Testing twelve moments of five fermion modes

The c are fermion operators, and n = c†c. Does any state have these means?
  (a) ⟨n₂⟩ = 0.45, ⟨n₄⟩ = 0.7, ⟨n₅⟩ = 0.45, ⟨n₁n₂⟩ = 0.3, ⟨n₃n₄⟩ = 0.55, ⟨n₄n₅⟩ = 0.15, ⟨c†₄c₅⟩ = 0, ⟨n₄c†₃c₅⟩ = −0.2, ⟨n₅c†₁c₂⟩ = 0.05, ⟨n₅c†₃c₄⟩ = −0.05, ⟨c†₁c†₄c₃c₂⟩ = 0.05, ⟨c†₁c†₄c₅c₂⟩ = −0.15
  (b) ⟨n₂⟩ = 0.2, ⟨n₄⟩ = 0.56, ⟨n₅⟩ = 0.72, ⟨n₁n₂⟩ = 0.04, ⟨n₃n₄⟩ = 0, ⟨n₄n₅⟩ = 0.36, ⟨c†₄c₅⟩ = 0, ⟨n₄c†₃c₅⟩ = 0.3, ⟨n₅c†₁c₂⟩ = 0.1, ⟨n₅c†₃c₄⟩ = 0.36, ⟨c†₁c†₄c₃c₂⟩ = −0.1, ⟨c†₁c†₄c₅c₂⟩ = 0
  (c) ⟨n₂⟩ = 0.25, ⟨n₄⟩ = 0.4, ⟨n₅⟩ = 1, ⟨n₁n₂⟩ = 0.05, ⟨n₃n₄⟩ = 0.15, ⟨n₄n₅⟩ = 0.05, ⟨c†₄c₅⟩ = 0.25, ⟨n₄c†₃c₅⟩ = −0.05, ⟨n₅c†₁c₂⟩ = 0.2, ⟨n₅c†₃c₄⟩ = 0.15, ⟨c†₁c†₄c₃c₂⟩ = 0.2, ⟨c†₁c†₄c₅c₂⟩ = −0.1
  (d) ⟨n₂⟩ = 0.8, ⟨n₄⟩ = 0.76, ⟨n₅⟩ = 0.76, ⟨n₁n₂⟩ = 0.74, ⟨n₃n₄⟩ = 0.28, ⟨n₄n₅⟩ = 0.36, ⟨c†₄c₅⟩ = 0.04, ⟨n₄c†₃c₅⟩ = −0.08, ⟨n₅c†₁c₂⟩ = −0.06, ⟨n₅c†₃c₄⟩ = −0.46, ⟨c†₁c†₄c₃c₂⟩ = 0.16, ⟨c†₁c†₄c₅c₂⟩ = 0

(a) For A = x₁·c†₁c₂ + x₂·c†₃c₄ + x₃·c†₅c₄ + x₄·n₅ with real x, every state has ⟨A†A⟩ = xᵀMx ≥ 0 (the G condition). Here Mᵢⱼ is the real part of ⟨Oᵢ†Oⱼ⟩, for the operators O in A. The given means are real, so the adjoint of each operator has the same mean:
  M₁₁ = ⟨n₂⟩ − ⟨n₁n₂⟩; M₁₂ = ⟨c†₁c†₄c₃c₂⟩; M₁₃ = ⟨c†₁c†₄c₅c₂⟩; M₁₄ = ⟨n₅c†₁c₂⟩
  M₂₂ = ⟨n₄⟩ − ⟨n₃n₄⟩; M₂₃ = −⟨n₄c†₃c₅⟩; M₂₄ = ⟨n₅c†₃c₄⟩
  M₃₃ = ⟨n₄⟩ − ⟨n₄n₅⟩; M₃₄ = ⟨c†₄c₅⟩
  M₄₄ = ⟨n₅⟩
With the given numbers, M = [[0.15, 0.05, −0.15, 0.05], [0.05, 0.15, 0.2, −0.05], [−0.15, 0.2, 0.55, 0], [0.05, −0.05, 0, 0.45]]. No principal 2 × 2 minor is negative. Completing squares,
  20xᵀMx = (1/9)(x₁ − x₂ + 9x₄)² + (1/11)(−3x₁ + 4x₂ + 11x₃)² + (2/7029)(109x₁ + 71x₂)² − (93/71)x₁².

The squared forms are independent, so a negative coefficient makes xᵀMx negative for some x, and no state has these means. For example, A = 2c†₁c₂ − 2c†₃c₄ + c†₅c₄ demands 4⟨n₂⟩ + 5⟨n₄⟩ − 4⟨n₁n₂⟩ − 4⟨n₃n₄⟩ − ⟨n₄n₅⟩ + 4⟨n₄c†₃c₅⟩ − 8⟨c†₁c†₄c₃c₂⟩ + 4⟨c†₁c†₄c₅c₂⟩ ≥ 0, but 4·0.45 + 5·0.7 − 4·0.3 − 4·0.55 − 0.15 + 4·(−0.2) − 8·0.05 + 4·(−0.15) = −0.05.

(b) With the given numbers, M = [[0.16, −0.1, 0, 0.1], [−0.1, 0.56, −0.3, 0.36], [0, −0.3, 0.2, 0], [0.1, 0.36, 0, 0.72]]. Completing squares,
  50xᵀMx = (5/2)(−3x₂ + 2x₃)² + (1/8)(8x₁ − 5x₂ + 5x₄)² + (1/152)(19x₂ + 169x₄)² − (5891/38)x₄².

No state has these means: A = −n₅ + c†₁c₂ + c†₃c₄ + 2c†₅c₄ demands ⟨n₂⟩ + 5⟨n₄⟩ + ⟨n₅⟩ − 4⟨c†₄c₅⟩ − ⟨n₁n₂⟩ − ⟨n₃n₄⟩ − 4⟨n₄n₅⟩ − 4⟨n₄c†₃c₅⟩ − 2⟨n₅c†₁c₂⟩ − 2⟨n₅c†₃c₄⟩ + 2⟨c†₁c†₄c₃c₂⟩ + 4⟨c†₁c†₄c₅c₂⟩ ≥ 0, but 0.2 + 5·0.56 + 0.72 − 0.04 − 4·0.36 − 4·0.3 − 2·0.1 − 2·0.36 + 2·(−0.1) = −0.08.

(c) With the given numbers, M = [[0.2, 0.2, −0.1, 0.2], [0.2, 0.25, 0.05, 0.15], [−0.1, 0.05, 0.35, 0.25], [0.2, 0.15, 0.25, 1]]. Completing squares,
  20xᵀMx = (2x₁ + 2x₂ − x₃ + 2x₄)² + (x₂ + 3x₃ − x₄)² + (5/3)(2x₃ + 3x₄)² − (29/3)x₃².

No state has these means: A = −n₅ + 3c†₁c₂ − 2c†₃c₄ + c†₅c₄ demands 9⟨n₂⟩ + 5⟨n₄⟩ + ⟨n₅⟩ − 2⟨c†₄c₅⟩ − 9⟨n₁n₂⟩ − 4⟨n₃n₄⟩ − ⟨n₄n₅⟩ + 4⟨n₄c†₃c₅⟩ − 6⟨n₅c†₁c₂⟩ + 4⟨n₅c†₃c₄⟩ − 12⟨c†₁c†₄c₃c₂⟩ + 6⟨c†₁c†₄c₅c₂⟩ ≥ 0, but 9·0.25 + 5·0.4 + 1 − 2·0.25 − 9·0.05 − 4·0.15 − 0.05 + 4·(−0.05) − 6·0.2 + 4·0.15 − 12·0.2 + 6·(−0.1) = −0.15.

(d) With the given numbers, M = [[0.06, 0.16, 0, −0.06], [0.16, 0.48, 0.08, −0.46], [0, 0.08, 0.4, 0.04], [−0.06, −0.46, 0.04, 0.76]]. Completing squares,
  50xᵀMx = (1/3)(3x₁ + 8x₂ − 3x₄)² + (1/24)(8x₂ + 12x₃ − 45x₄)² + (7/8)(4x₃ + 7x₄)² − (369/4)x₄².

No state has these means: A = −n₅ + 3c†₁c₂ − 2c†₃c₄ demands 9⟨n₂⟩ + 4⟨n₄⟩ + ⟨n₅⟩ − 9⟨n₁n₂⟩ − 4⟨n₃n₄⟩ − 6⟨n₅c†₁c₂⟩ + 4⟨n₅c†₃c₄⟩ − 12⟨c†₁c†₄c₃c₂⟩ ≥ 0, but 9·0.8 + 4·0.76 + 0.76 − 9·0.74 − 4·0.28 − 6·(−0.06) + 4·(−0.46) − 12·0.16 = −0.18.